Choosing moments to bound the energy of a C₁₃H₁₃ cation with one hexagon in the Hubbard model

The neutral parent is C₁₃H₁₃, with the SMILES [CH2]C(=C)c1cc(C=C)ccc1C=C. Its 13 carbons, numbered in that order, have one π orbital each, and the 13 bonds are 1–2–3, 4–5–6–7–8, 9–10–11–12–13, 2–4, 4–11 and 6–9. The Hamiltonian is H = −t Σ hᵢⱼ + U Σ nᵢ↑nᵢ↓, where hᵢⱼ = Σσ (c†ᵢσ cⱼσ + h.c.) hops along a bond. Here t = 1 and U = 3, so energies are in units of t.

E₀ is the lowest energy of this finite lattice model with 12 π electrons. Which of eight families of constraints raise a lower bound on it most cheaply?

Bounds are rounded outwards (lower ones down, upper ones up). Unless stated otherwise, gaps and percentages come from the printed numbers.

The Hückel levels are ±2.333, ±1.767, ±1.569, ±1, ±0.837, ±0.523 and 0, so 12 free electrons close a shell below a gap of 0.523, at a total of −16.06. With the interaction, the best determinant found, with Sᶻ = 1, gives E₀ ≤ −8.329, and a matrix-product state of bond dimension 200 gives E₀ ≤ −9.678. Their difference, 1.349, serves as the correlation energy.

A ground state makes the matrix ⟨A†B⟩ positive semidefinite for A, B in any list of operators, and has ⟨A†(Σnᵢ − 12)⟩ = 0, so the least ⟨H⟩ under these conditions is a lower bound. The first list has 1, cᵢσ, nᵢ, nᵢ↑nᵢ↓, cᵢ↑cᵢ↓, the spins Sᵢ and their adjoints. Averaging over spin rotations and the symmetry (1↔3) leaves 492 unknown moments, and the bound is −16.057, which up to rounding is no better than dropping the interaction. No state has the optimal moments found. They make atom 2 empty, single and double with probabilities p₀ = 0.000, p₁ = 1.000 and p₂ = 0.000, for which Cauchy–Schwarz limits √(⟨h₁₂⟩² + ⟨h₂₃⟩² + ⟨h₂₄⟩²) to √(8p₁)(√p₀ + √p₂) = 0.00, yet they have √(1.317² + 1.317² + 0.717²) = 2.00.

At atom 2 the equations of motion are
  [c₂↑, H] = −c₁↑ − c₃↑ − c₄↑ + 3n₂↓c₂↑,
  [n₂↓c₂↑, H] = 3n₂↓c₂↑ − (n₂↓c₁↑ − S⁻₂c₁↓ + c†₁↓c₂↑c₂↓) − (n₂↓c₃↑ − S⁻₂c₃↓ + c†₃↓c₂↑c₂↓) − (n₂↓c₄↑ − S⁻₂c₄↓ + c†₄↓c₂↑c₂↓).
They suggest some of these eight candidates, each taken together with adjoints, spin-rotated images and i ↔ j:
- Hubbard operators: nᵢ↓cᵢ↑ on the 13 atoms
- bond hops: c†ᵢσ cⱼσ′ on the 13 bonds
- spin-dressed electrons: Sᶻᵢcⱼ↑ + S⁻ᵢcⱼ↓ on the 13 bonds
- pair-dressed holes: c†ⱼ↓cᵢ↑cᵢ↓ on the 13 bonds
- spin-3/2 operators: S⁺ᵢcⱼ↓ on the 13 bonds
- assisted hops: Σσ (nᵢ,−σ − ½)c†ᵢσ cⱼσ on the 13 bonds
- distant pairs: cᵢσ cₖσ′ on the 17 pairs i, k two bonds apart
- two-site density matrices: ρ ⪰ 0 on the 13 bonds

Each round tries every candidate left. The table gives the share of the remaining gap that it closes, and in brackets the moments that it adds. Of those that close at least 2% and a third of the round's largest share, the best per added moment is kept. A row ends when its family is kept, and too large means over 3500 moments. Nothing tried in round 6 reaches 2%, so we stop there. Figures for sets whose bounds aren't printed use unrounded values.

candidate | round 1 | round 2 | round 3 | round 4 | round 5 | round 6
Hubbard operators | 81% (200) | 69% (164)
bond hops | 74% (639) | 59% (615) | 7% (615) | 6% (568) | 0.1% (568) | 1% (536)
spin-dressed electrons | 0% (530) | 40% (494) | 47% (736)
pair-dressed holes | 49% (503) | 23% (479) | 8% (721) | 14% (1144) | 10% (1144)
spin-3/2 operators | 0% (338) | 6% (314) | 0.1% (314) | 11% (204)
assisted hops | 43% (1101) | 20% (1065) | 0.1% (1049) | <0.1% (1049) | 0.1% (1049) | too large
distant pairs | 0% (421) | 4% (421) | 2% (390) | 5% (390) | 0% (390) | 0.2% (336)
two-site density matrices | 40% (36)

round | added | moments | largest block | seconds for the kept set | E₀ ≥ | gap/correlation energy
1 | two-site density matrices | 528 | 24 | 0.6 | −13.479 | 282%
2 | Hubbard operators | 692 | 24 | 0.9 | −10.843 | 86%
3 | spin-dressed electrons | 1428 | 48 | 3.1 | −10.293 | 46%
4 | spin-3/2 operators | 1632 | 48 | 4.6 | −10.227 | 41%
5 | pair-dressed holes | 2776 | 72 | 16 | −10.174 | 37%

The spin-dressed electrons work together with the two-site density matrices: they raise the bound by under 0.001 in round 1, but by 1.521 in round 2. Once the Hubbard operators are in, the gain from bond hops falls from 2.257 to 0.082. Leaving one family out of the final set multiplies its gap by 1.09 (two-site density matrices), 3.2 (Hubbard operators), 2.2 (spin-dressed electrons), 1.07 (spin-3/2 operators) and 1.11 (pair-dressed holes).

Here are some uncertified moments of the optima found, beside the symmetry-averaged trial state's. Spin correlations are left out where the energy needn't fix them yet.

moment | round 1 | round 2 | round 5 | trial state
⟨n₁⟩ | 0.668 | 0.947 | 0.899 | 0.970
⟨n₂⟩ | 0.851 | 0.911 | 0.906 | 0.956
⟨n₄⟩ | 0.978 | 0.892 | 0.922 | 0.892
⟨n₅⟩ | 0.995 | 0.906 | 0.921 | 0.947
⟨n₆⟩ | 0.939 | 0.886 | 0.912 | 0.887
⟨n₁↑n₁↓⟩ | 0.014 | 0.043 | 0.048 | 0.066
⟨n₂↑n₂↓⟩ | 0.060 | 0.122 | 0.117 | 0.138
⟨n₄↑n₄↓⟩ | 0.040 | 0.086 | 0.116 | 0.121
⟨n₅↑n₅↓⟩ | 0.051 | 0.070 | 0.095 | 0.127
⟨n₆↑n₆↓⟩ | 0.026 | 0.097 | 0.114 | 0.120
⟨h₁₂⟩ | 1.155 | 1.155 | 1.085 | 1.069
⟨h₂₄⟩ | 1.057 | 0.805 | 0.831 | 0.767
⟨h₄₅⟩ | 1.157 | 1.102 | 1.115 | 1.176
⟨h₄,₁₁⟩ | 1.006 | 0.900 | 0.902 | 0.824
⟨h₅₆⟩ | 1.083 | 1.014 | 1.034 | 1.085
⟨S₁·S₂⟩ | – | – | −0.255 | −0.279
⟨S₂·S₄⟩ | – | – | −0.145 | −0.103
⟨S₄·S₅⟩ | – | – | −0.274 | −0.257
⟨S₄·S₁₁⟩ | – | – | −0.165 | −0.095

The mean occupations per one-electron orbital, each rounded on its own, are:

level | round 1 | round 2 | round 5 | trial state
−2.333 | 1.983 | 1.942 | 1.940 | 1.919
−1.767 | 1.980 | 1.908 | 1.884 | 1.887
−1.569 | 1.982 | 1.890 | 1.862 | 1.867
−1.000 | 1.981 | 1.757 | 1.792 | 1.816
−0.837 | 1.949 | 1.620 | 1.682 | 1.774
−0.523 | 1.776 | 1.297 | 1.322 | 1.005
0.000 | 0.137 | 0.855 | 0.763 | 1.000
0.523 | 0.052 | 0.279 | 0.198 | 0.155
0.837 | 0.010 | 0.170 | 0.149 | 0.163
1.000 | 0.044 | 0.167 | 0.159 | 0.149
1.569 | 0.044 | 0.074 | 0.097 | 0.106
1.767 | 0.030 | 0.041 | 0.083 | 0.089
2.333 | 0.033 | 0.001 | 0.069 | 0.071

With the multipliers checked in interval arithmetic, the families kept give −10.174 ≤ E₀ ≤ −9.678. For other values of U, here is the bracket with the first list and Hubbard operators, and the share of it that one more family closes.

U | 1 | 2 | 4 | 8 | 16
E₀ ≤ | −13.432 | −11.302 | −8.492 | −5.884 | −4.172
E₀ ≥ | −13.670 | −12.084 | −9.957 | −7.802 | −6.187
bond hops | 10% | 7% | 4% | 2% | 1%
spin-dressed electrons | 67% | 54% | 47% | 46% | 49%
pair-dressed holes | 16% | 7% | 4% | 3% | 2%
spin-3/2 operators | 0% | 0% | 0% | 0% | 0%
assisted hops | 2% | 2% | 2% | 12% | 41%
distant pairs | 0.1% | 0% | 0% | 0% | 0%
two-site density matrices | 13% | 5% | 4% | 20% | 47%